A lower bound worked in full for the 1-silylallyl radical (H₃SiCHCHCH₂) with Si–C3 at 3.7 Å, (3e, 3o)

The model geometry is Cs, with these bond lengths in Å: C1–C2 1.36; C2–C3 1.39; Si–C3 1.86; C1–H1 1.08; C1–H2 1.08; C2–H3 1.08; C3–H4 1.08; Si–H5, Si–H6 1.47; Si–H7 1.46. Angles: C3–C2–C1 124°, Si–C3–C2 125°, H3–C2–C1 118°, H1–C1–C2 122°, H2–C1–C2 121°, H4–C3–C2 116°, H7–Si–C3 109°, H5–Si–C3 110°. Dihedrals: H5–Si–C3–C2 120°, Si–C3–C2–C1 180°, C3–C2–C1–H1 180°, H2–C1–C2–C3 0°, H4–C3–C2–C1 0°, H7–Si–C3–C2 0°, H3–C2–C1–H1 0°. From there Si–C3 is set to 3.7 Å, the pieces moving rigidly. H is the Coulomb Hamiltonian of 3 electrons in the 3 natural orbitals of a ²A″ CASSCF/6-31G solution, with 18 inner orbitals (15 a′, 3 a″) kept full.

Orbitals (Cs labels; main atomic weights):
1 (a′): σ(Si–C3); Si 3p 40%, C3 2p 38%
2 (a″): on C3; C3 2p 80%, C1 2p 19%
3 (a′): σ*(Si–C3); Si 3p 41%, C3 2p 35%

With E_pq = Σ_σ a†_pσ a_qσ, and leaving out the constant energy of the nuclei and inner orbitals, H = Σ h_pq E_pq + ½ Σ (pq|rs)(E_pq E_rs − δ_qr E_ps). The integrals below, rounded to whole millihartrees (mEh), define this finite model, whose lower bounds say nothing about the continuum. Those not related to them by permutation symmetry are zero.
h₁₁ = −929, h₂₂ = −921, h₃₃ = −858, h₁₃ = 211
(11|11) = 349, (22|22) = 460, (33|33) = 355, (11|22) = 305, (11|33) = 349, (22|33) = 306
(12|12) = 20, (13|13) = 159, (23|23) = 20
(11|13) = −58, (12|23) = −20, (13|22) = −153, (13|33) = −53

Enclose its lowest doublet energy E by a trial state and a certificate short enough to check.

Energy bounds are rounded outwards (lower ones down, upper ones up), and floors on eigenvalues and the certificate's constant are rounded down. Gaps come from the printed energies.

The determinant Φ with occupations |210⟩ has E₀ = 2h₁₁ + h₂₂ + (11|11) + 2(11|22) − (12|12) = −1840. These orthogonal functions have its spin:
E₃₁²Φ/2, with coupling to Φ (13|13) = 159, lies −2h₁₁ + 2h₃₃ − (11|11) + (33|33) − 2(11|22) + 2(22|33) + (12|12) − (23|23) = 150 above it
E₂₁E₃₂Φ, with squared norm 2 and coupling to Φ −h₁₃ − (11|13) + 2(12|23) − (13|22) = −40
On Φ and these, H − E₀ has the lower triangle [0; 159, 150; −40, 15, 45]. The coefficients 1, −0.63, 0.19 give E ≤ −1840 − 157.9715/1.4691 ≤ −1947.52. Full CI, which is numerically exact, gives E ≤ −1957.130, so the correlation energy E₀ − E is 117.130 mEh.

On 3 electrons, H is a sum over pairs of K = (h + h′)/2 + v, where h and h′ act on the pair's two electrons and v is their repulsion. A doublet has on average 1.5 singlet and 1.5 triplet pairs. Each costs at least K's lowest eigenvalue for its spin (the D condition). The normalized pair 11 has 2×(−929)/2 + 349 = −580.0, and 12 has (−929 − 921)/2 + 305 ± 20. Here are K's blocks, as rounded lower triangles, each with a floor on its eigenvalues that was proved by exact elimination.
Singlet 11, 13, 22, 33: [−580.0; 67.2, −385.5; 20.0, −28.3, −461.0; 159.0, 74.2, 20.0, −503.0] ≥ −705.4
Singlet 12, 23: [−600.0; −67.5, −563.5] ≥ −651.7
Triplet 12, 23: [−640.0; 27.5, −603.5] ≥ −654.8
Triplet 13: −703.5
So E ≥ −1.5×705.4 − 1.5×703.5 ≥ −2113.4, a gap of 133% of the correlation energy.

Holes give the Q condition. The full shell has the Fock elements F₁₁ = −929 + 349 + 2×305 − 20 + 2×349 − 159 = 549, F₂₂ = −921 + 460 + 2×305 − 20 + 2×306 − 20 = 721, F₃₃ = −858 + 355 + 2×349 − 159 + 2×306 − 20 = 628 and F₁₃ = −186, and the energy tr(h + F) = −810. Its 3 holes have −F for h and the same repulsion, and form 1.5 singlet and 1.5 triplet pairs.
Singlet 11, 13, 22, 33: [−200.0; 49.5, −80.5; 20.0, −28.3, −261.0; 159.0, 56.6, 20.0, −273.0] ≥ −400.4
Singlet 12, 23: [−310.0; −80.0, −348.5] ≥ −411.6
Triplet 12, 23: [−350.0; 40.0, −388.5] ≥ −413.7
Triplet 13: −398.5
So E ≥ −810 − 1.5×411.6 − 1.5×413.7 ≥ −2048.0, a gap of 78%.

Subtracting squares first does better. Let γ_pq = ⟨E_pq⟩ and Γ_pq,rs = Σ_στ ⟨a†_pσ a†_qτ a_sτ a_rσ⟩ = Γ_qp,sr = Γ_rs,pq in a real state, so that ⟨H⟩ = Σ h_pq γ_pq + ½ Σ (pr|qs) Γ_pq,rs. ‖B‖² is ⟨B†B⟩ summed over any spin components, and P†_pq = a†_p↑a†_q↓ + a†_q↑a†_p↓ (one term if p = q).
s₁ = ‖P†₁₁ + 0.71P†₁₃ + 0.65P†₃₃‖² = 2.4307 − 1.5041γ₁₁ − 0.9266γ₃₃ − 2.343γ₁₃ + 0.5Γ₁₁,₁₁ + 0.5041Γ₁₃,₁₃ + 0.5041Γ₁₃,₃₁ + 0.21125Γ₃₃,₃₃ + 1.42Γ₁₁,₁₃ + 0.65Γ₁₁,₃₃ + 0.923Γ₁₃,₃₃
s₂ = ‖P†₁₃ − 0.49P†₁₁ − 0.34P†₃₃‖² = 2.3557 − 1.2401γ₁₁ − 1.1156γ₃₃ + 1.66γ₁₃ + 0.12005Γ₁₁,₁₁ + Γ₁₃,₁₃ + Γ₁₃,₃₁ + 0.0578Γ₃₃,₃₃ − 0.98Γ₁₁,₁₃ + 0.1666Γ₁₁,₃₃ − 0.68Γ₁₃,₃₃
s₃ = ‖P†₁₂ − 0.65P†₂₃‖² = 2.845 − γ₁₁ − 1.4225γ₂₂ − 0.4225γ₃₃ + 1.3γ₁₃ + Γ₁₂,₁₂ + Γ₁₂,₂₁ + 0.4225Γ₂₃,₂₃ + 0.4225Γ₂₃,₃₂ − 1.3Γ₁₂,₂₃ − 1.3Γ₁₂,₃₂

In ⟨H⟩ − 97.5s₁ − 58.6s₂ − 16.3s₃, these coefficients change:
constant: −2.4307×97.5 − 2.3557×58.6 − 2.845×16.3 ≥ −421.42
γ₁₁: −929 + 1.5041×97.5 + 1.2401×58.6 + 16.3 ≈ −693.38
γ₂₂: −921 + 1.4225×16.3 ≈ −897.81
γ₃₃: −858 + 0.9266×97.5 + 1.1156×58.6 + 0.4225×16.3 ≈ −695.4
γ₁₃: 422 + 2.343×97.5 − 1.66×58.6 − 1.3×16.3 ≈ 531.98
Γ₁₁,₁₁: 174.5 − 0.5×97.5 − 0.12005×58.6 ≈ 118.72
Γ₁₂,₁₂: 305 − 16.3 = 288.7
Γ₁₂,₂₁: 20 − 16.3 = 3.7
Γ₁₃,₁₃: 349 − 0.5041×97.5 − 58.6 ≈ 241.25
Γ₁₃,₃₁: 159 − 0.5041×97.5 − 58.6 ≈ 51.25
Γ₂₃,₂₃: 306 − 0.4225×16.3 ≈ 299.11
Γ₂₃,₃₂: 20 − 0.4225×16.3 ≈ 13.11
Γ₃₃,₃₃: 177.5 − 0.21125×97.5 − 0.0578×58.6 ≈ 153.52
Γ₁₁,₁₃: −116 − 1.42×97.5 + 0.98×58.6 ≈ −197.02
Γ₁₁,₃₃: 159 − 0.65×97.5 − 0.1666×58.6 ≈ 85.86
Γ₁₂,₂₃: −40 + 1.3×16.3 = −18.81
Γ₁₂,₃₂: −306 + 1.3×16.3 = −284.81
Γ₁₃,₃₃: −106 − 0.923×97.5 + 0.68×58.6 ≈ −156.14
Sharing each, unrounded, among its equal moments gives new integrals, and a new K.
Singlet 11, 13, 22, 33: [−455.95; 48.77, −401.89; 20.00, −28.28, −437.81; 85.86, 77.67, 20.00, −388.36] ≥ −514.82
Singlet 12, 23: [−503.20; −18.82, −484.38] ≥ −514.84
Triplet 12, 23: [−510.60; 0.01, −510.60] ≥ −510.61
Triplet 13: at least −504.39
So E ≥ −421.42 − 1.5×514.84 − 1.5×510.61 ≥ −1959.60, a gap of 2.1%, and with the short trial state −1959.60 ≤ E ≤ −1947.52.

What each square buys, with the weights optimized afresh each time:
square | E ≥ with those up to it | E ≥ with all but it
s₁ | −2015.2 | −2056.0
s₂ | −1965.2 | −2014.9
s₃ | −1959.6 | −1965.2

A semidefinite program over all squares of aa, a†a† and a†a (DQG) certifies −1958.983 (a gap of 1.6%, in 0.03 s). Adding T1 and T2′, the sums of two squares of cubic operators whose three-electron terms cancel, gives −1957.131 (exact but for rounding).